Positive operators on three qubits: is AB + BA ≥ 0?

X, Y, Z are Pauli matrices, and a string is a product of them. Show that A and B are nonnegative, and decide whether AB + BA ≥ 0, as it would be for numbers.
  (a) A = 3 − Z₁X₂ − Z₂X₃ + 2Z₂Z₃; B = 10 + 3Z₁X₃ − 4X₂X₃ − 4X₁Z₃
  (b) A = 4 − 3Z₁X₂ + 2Z₂X₃ − Z₂Z₃; B = 5 + Z₁X₃ + 3X₂X₃ − X₁Z₃
  (c) A = 6 − 2Z₁X₂ + 4Z₂X₃ + 3Z₂Z₃; B = 6 + 2Z₁X₃ + 3X₂X₃ + 2X₁Z₃
  (d) A = 6 − 3Z₁X₂ + 2Z₂X₃ − 3Z₂Z₃; B = 5 + 2Z₁X₃ − X₂X₃ + 2X₁Z₃

Bounds are rounded outwards (lower ones down, upper ones up).

(a) A sum Σ aP of mutually anticommuting strings squares to Σ a², so it is at least −√(Σ a²). Splitting the terms into such groups,
  −Z₁X₂ − Z₂X₃ + 2Z₂Z₃ ≥ −√(1 + 1 + 4) = −√6
and A ≥ 3 − √6 ≥ 0.55. Likewise
  −4X₂X₃ − 4X₁Z₃ ≥ −√(16 + 16) = −4√2
  3Z₁X₃ ≥ −3
and B ≥ 7 − 4√2 ≥ 1.34. If A and B commuted, that would settle it. But AB − BA = 8iY₁X₂Z₃ + 8iY₂ − 8iX₁Z₂Y₃ + 12iZ₁Z₂Y₃.

Anticommuting pairs drop out of the symmetric product: AB + BA = 60 − 30X₂X₃ + 26Z₁X₃ − 20Z₁X₂ − 6Z₁Z₂ − 20Z₂X₃ + 16Y₂Y₃ − 16X₁Z₂ + 40Z₂Z₃ − 24X₁Z₃. The question is whether M = AB + BA = 60 + 2H is nonnegative, where H = −15X₂X₃ + 13Z₁X₃ − 10Z₁X₂ − 3Z₁Z₂ − 10Z₂X₃ + 8Y₂Y₃ − 8X₁Z₂ + 20Z₂Z₃ − 12X₁Z₃.

Take the state (unnormalized, with Z = 1 on ↑):
  |↑↑↑⟩ − 4|↑↑↓⟩ − |↑↓↑⟩ + 3|↓↑↑⟩ + 6|↓↑↓⟩ + |↓↓↑⟩ on sites 1, 2 and 3, with ⟨X₁Z₂⟩ = −5/8, ⟨X₁Z₃⟩ = 13/16, ⟨Z₁X₂⟩ = −1/8, ⟨Z₁Z₂⟩ = −7/16, ⟨Z₁X₃⟩ = ⟨Z₂Z₃⟩ = −11/16, ⟨X₂X₃⟩ = ⟨Y₂Y₃⟩ = 5/16, ⟨Z₂X₃⟩ = 7/16
This gives ⟨H⟩ = −15·(5/16) + 13·(−11/16) − 10·(−1/8) − 3·(−7/16) − 10·(7/16) + 8·(5/16) − 8·(−5/8) + 20·(−11/16) − 12·(13/16) = −503/16 = −31.4375. Then ⟨M⟩ = 60 + 2·(−31.4375) = −2.875, so the inequality is false. M's least eigenvalue (uncertified) is about −3.166.

(b) Grouping the terms,
  −3Z₁X₂ + 2Z₂X₃ − Z₂Z₃ ≥ −√(9 + 4 + 1) = −√14
and A ≥ 4 − √14 ≥ 0.25. Likewise
  3X₂X₃ − X₁Z₃ ≥ −√(9 + 1) = −√10
  Z₁X₃ ≥ −1
and B ≥ 4 − √10 ≥ 0.83. But AB − BA = 6iY₁X₂Z₃ + 12iY₂ + 4iX₁Z₂Y₃ − 2iZ₁Z₂Y₃.

Now AB + BA = 40 + 18X₂X₃ − 10Z₁X₃ − 30Z₁X₂ + 4Z₁Z₂ + 20Z₂X₃ + 6Y₂Y₃ + 2X₁Z₂ − 10Z₂Z₃ − 8X₁Z₃. The question is whether M = AB + BA = 40 + 2H is nonnegative, where H = 9X₂X₃ − 5Z₁X₃ − 15Z₁X₂ + 2Z₁Z₂ + 10Z₂X₃ + 3Y₂Y₃ + X₁Z₂ − 5Z₂Z₃ − 4X₁Z₃.

Take the state:
  3|↑↑↑⟩ − 2|↑↑↓⟩ + 3|↑↓↑⟩ − |↑↓↓⟩ − 3|↓↑↑⟩ − 4|↓↑↓⟩ + 5|↓↓↑⟩ + 6|↓↓↓⟩ on sites 1, 2 and 3, with ⟨X₁Z₂⟩ = −20/109, ⟨X₁Z₃⟩ = 8/109, ⟨Z₁X₂⟩ = 100/109, ⟨Z₁Z₂⟩ = 39/109, ⟨Z₁X₃⟩ = −102/109, ⟨X₂X₃⟩ = −94/109, ⟨Y₂Y₃⟩ = −10/109, ⟨Z₂X₃⟩ = −42/109, ⟨Z₂Z₃⟩ = 1/109
This gives ⟨H⟩ = 9·(−94/109) − 5·(−102/109) − 15·(100/109) + 2·(39/109) + 10·(−42/109) + 3·(−10/109) − 20/109 − 5·(1/109) − 4·(8/109) = −2265/109 ≤ −20.7798. Then ⟨M⟩ = 40 + 2·(−2265/109) = −170/109 ≤ −1.5596, so the inequality is false. M's least eigenvalue is about −1.635.

(c) Grouping the terms,
  −2Z₁X₂ + 4Z₂X₃ + 3Z₂Z₃ ≥ −√(4 + 16 + 9) = −√29
and A ≥ 6 − √29 ≥ 0.61. Likewise
  3X₂X₃ + 2X₁Z₃ ≥ −√(9 + 4) = −√13
  2Z₁X₃ ≥ −2
and B ≥ 4 − √13 ≥ 0.39. But AB − BA = −8iY₁X₂Z₃ + 24iY₂ − 16iX₁Z₂Y₃ + 12iZ₁Z₂Y₃.

Now AB + BA = 72 + 28X₂X₃ + 12Z₁X₃ − 24Z₁X₂ + 16Z₁Z₂ + 48Z₂X₃ − 18Y₂Y₃ + 12X₁Z₂ + 36Z₂Z₃ + 24X₁Z₃. The question is whether M = AB + BA = 72 + 2H is nonnegative, where H = 14X₂X₃ + 6Z₁X₃ − 12Z₁X₂ + 8Z₁Z₂ + 24Z₂X₃ − 9Y₂Y₃ + 6X₁Z₂ + 18Z₂Z₃ + 12X₁Z₃.

Take the state:
  5|↑↑↑⟩ − 7|↑↑↓⟩ + 3|↑↓↑⟩ − 3|↑↓↓⟩ − |↓↑↑⟩ − |↓↑↓⟩ on sites 1, 2 and 3, with ⟨X₁Z₂⟩ = 2/47, ⟨X₁Z₃⟩ = ⟨Z₂Z₃⟩ = −12/47, ⟨Z₁X₂⟩ = 36/47, ⟨Z₁Z₂⟩ = 27/47, ⟨Z₁X₃⟩ = −45/47, ⟨X₂X₃⟩ = −36/47, ⟨Y₂Y₃⟩ = −6/47, ⟨Z₂X₃⟩ = −25/47
This gives ⟨H⟩ = 14·(−36/47) + 6·(−45/47) − 12·(36/47) + 8·(27/47) + 24·(−25/47) − 9·(−6/47) + 6·(2/47) + 18·(−12/47) + 12·(−12/47) = −1884/47 ≤ −40.0851. Then ⟨M⟩ = 72 + 2·(−1884/47) = −384/47 ≤ −8.1702, so the inequality is false. M's least eigenvalue is about −8.429.

(d) Grouping the terms,
  −3Z₁X₂ + 2Z₂X₃ − 3Z₂Z₃ ≥ −√(9 + 4 + 9) = −√22
and A ≥ 6 − √22 ≥ 1.30. Likewise
  −X₂X₃ + 2X₁Z₃ ≥ −√(1 + 4) = −√5
  2Z₁X₃ ≥ −2
and B ≥ 3 − √5 ≥ 0.76. But AB − BA = −12iY₁X₂Z₃ − 4iY₂ − 8iX₁Z₂Y₃ − 12iZ₁Z₂Y₃.

Now AB + BA = 60 − 24X₂X₃ + 30Z₁X₃ − 30Z₁X₂ + 8Z₁Z₂ + 20Z₂X₃ − 6Y₂Y₃ − 12X₁Z₂ − 30Z₂Z₃ + 24X₁Z₃. The question is whether M = AB + BA = 60 + 2H is nonnegative, where H = −12X₂X₃ + 15Z₁X₃ − 15Z₁X₂ + 4Z₁Z₂ + 10Z₂X₃ − 3Y₂Y₃ − 6X₁Z₂ − 15Z₂Z₃ + 12X₁Z₃.

Take the state:
  |↑↑↑⟩ − 2|↑↓↑⟩ + 5|↑↓↓⟩ − |↓↑↑⟩ − |↓↑↓⟩ + 4|↓↓↑⟩ + 7|↓↓↓⟩ on sites 1, 2 and 3, with ⟨X₁Z₂⟩ = −56/97, ⟨X₁Z₃⟩ = −88/97, ⟨Z₁X₂⟩ = 18/97, ⟨Z₁Z₂⟩ = 35/97, ⟨Z₁X₃⟩ = −78/97, ⟨X₂X₃⟩ = −12/97, ⟨Y₂Y₃⟩ = −4/97, ⟨Z₂X₃⟩ = −34/97, ⟨Z₂Z₃⟩ = 55/97
This gives ⟨H⟩ = −12·(−12/97) + 15·(−78/97) − 15·(18/97) + 4·(35/97) + 10·(−34/97) − 3·(−4/97) − 6·(−56/97) − 15·(55/97) + 12·(−88/97) = −3029/97 ≤ −31.2268. Then ⟨M⟩ = 60 + 2·(−3029/97) = −238/97 ≤ −2.4536, so the inequality is false. M's least eigenvalue is about −2.511.